Six particles on a line with contact forces, of masses 1, 1, 1, 1, 3 and 6

In the 1D continuum (ħ = 1), six particles with masses 1, 1, 1, 1, 3 and 6 have
H = p₁²/2 + p₂²/2 + p₃²/2 + p₄²/2 + p₅²/6 + p₆²/12 − 2δ(x₁₂) − 2δ(x₁₃) − 2δ(x₁₄) − 4δ(x₁₅) − 2δ(x₂₃) − 2δ(x₂₄) − 4δ(x₂₅) − 2δ(x₃₄) − 4δ(x₃₅) − 4δ(x₄₅) − δ(x₅₆).
E is the bottom of the spectrum at zero total momentum, with no exchange symmetry imposed. Here xᵢⱼ = xᵢ − xⱼ.

Final and intermediate bounds are rounded outwards (lower ones down, upper ones up). Percentage gaps come from the printed bounds.

1. Pairs. If the momentum k is conjugate to a separation x, the lowest level of ak² − gδ(x) is −g²/(4a). A sum of such terms is at least the sum of their minima, and repulsions can be dropped. If each particle splits its kinetic energy equally among its attractive pairs, they get a = 1/4, 1/4, 1/4, 19/120, 1/4, 1/4, 19/120, 1/4, 19/120, 19/120, 7/60, and E ≥ −(6·4/(1/4) + 4·16/(19/120) + 1/(7/60))/4 = −16917/133 ≥ −127.20.

2. Local energy. The kinks of ψ = exp(−(|x₁₂| + |x₁₃| + |x₁₄| + 3|x₁₅| + |x₂₃| + |x₂₄| + 3|x₂₅| + |x₃₄| + 3|x₃₅| + 3|x₄₅| + 2|x₅₆|)) cancel every δ. With the particles in a given order, ψ decays along each gap at a rate that sums the coefficients across it. Let Q = Σ (change of rate at a particle)²/(its mass). With rates in units of 1, Hψ/ψ = −(1/2)Q. Up to symmetry the orders are
123456: rates 6, 10, 12, 12, 2; Q = 6² + 4² + 2² + 10²/3 + 2²/6 = 90
123465: rates 6, 10, 12, 12, 14; Q = 6² + 4² + 2² + 2²/6 + 14²/3 = 122
123546: rates 6, 10, 12, 8, 2; Q = 6² + 4² + 2² + 4²/3 + 6² + 2²/6 = 98
123564: rates 6, 10, 12, 8, 6; Q = 6² + 4² + 2² + 4²/3 + 2²/6 + 6² = 98
123645: rates 6, 10, 12, 14, 14; Q = 6² + 4² + 2² + 2²/6 + 14²/3 = 122
123654: rates 6, 10, 12, 14, 6; Q = 6² + 4² + 2² + 2²/6 + 8²/3 + 6² = 114
125346: rates 6, 10, 12, 8, 2; Q = 6² + 4² + 2²/3 + 4² + 6² + 2²/6 = 106
125364: rates 6, 10, 12, 8, 6; Q = 6² + 4² + 2²/3 + 4² + 2²/6 + 6² = 106
125634: rates 6, 10, 12, 10, 6; Q = 6² + 4² + 2²/3 + 2²/6 + 4² + 6² = 106
126345: rates 6, 10, 12, 14, 14; Q = 6² + 4² + 2²/6 + 2² + 14²/3 = 122
126354: rates 6, 10, 12, 14, 6; Q = 6² + 4² + 2²/6 + 2² + 8²/3 + 6² = 114
152346: rates 6, 14, 12, 8, 2; Q = 6² + 8²/3 + 2² + 4² + 6² + 2²/6 = 114
152364: rates 6, 14, 12, 8, 6; Q = 6² + 8²/3 + 2² + 4² + 2²/6 + 6² = 114
162345: rates 6, 8, 12, 14, 14; Q = 6² + 2²/6 + 4² + 2² + 14²/3 = 122
512346: rates 14, 14, 12, 8, 2; Q = 14²/3 + 2² + 4² + 6² + 2²/6 = 122
By Barta's inequality a worst order, 123465, gives E ≥ −(1/2)·122 = −61.

3. The same ψ as a trial state. An order's weight is its relative multiplicity (1 unless marked) over the product of its rates:
Σ weights = 1/17280 + 1/120960 + 1/11520 + 1/34560 + 1/141120 + 1/60480 + 1/11520 + 1/34560 + 1/43200 + 1/141120 + 1/60480 + 1/16128 + 1/48384 + 1/112896 + 1/37632 = 7/14400 ≤ 0.00048612,
Σ weights·Q = 90/17280 + 122/120960 + 98/11520 + 98/34560 + 122/141120 + 114/60480 + 106/11520 + 106/34560 + 106/43200 + 122/141120 + 114/60480 + 114/16128 + 114/48384 + 122/112896 + 122/37632 = 371/7200 ≥ 0.051527,
so E ≤ −(1/2)·0.051527/0.00048612 ≤ −52.99.

Result: −61 ≤ E ≤ −52.99. Relative to the trial state's total binding, 52.99, the gaps are 140% (equal shares) and 15.1% (local energy). Orders equivalent to 123465 hold 1.7% of ψ², and those equivalent to 123546, with the joint largest weight, hold 17.9%.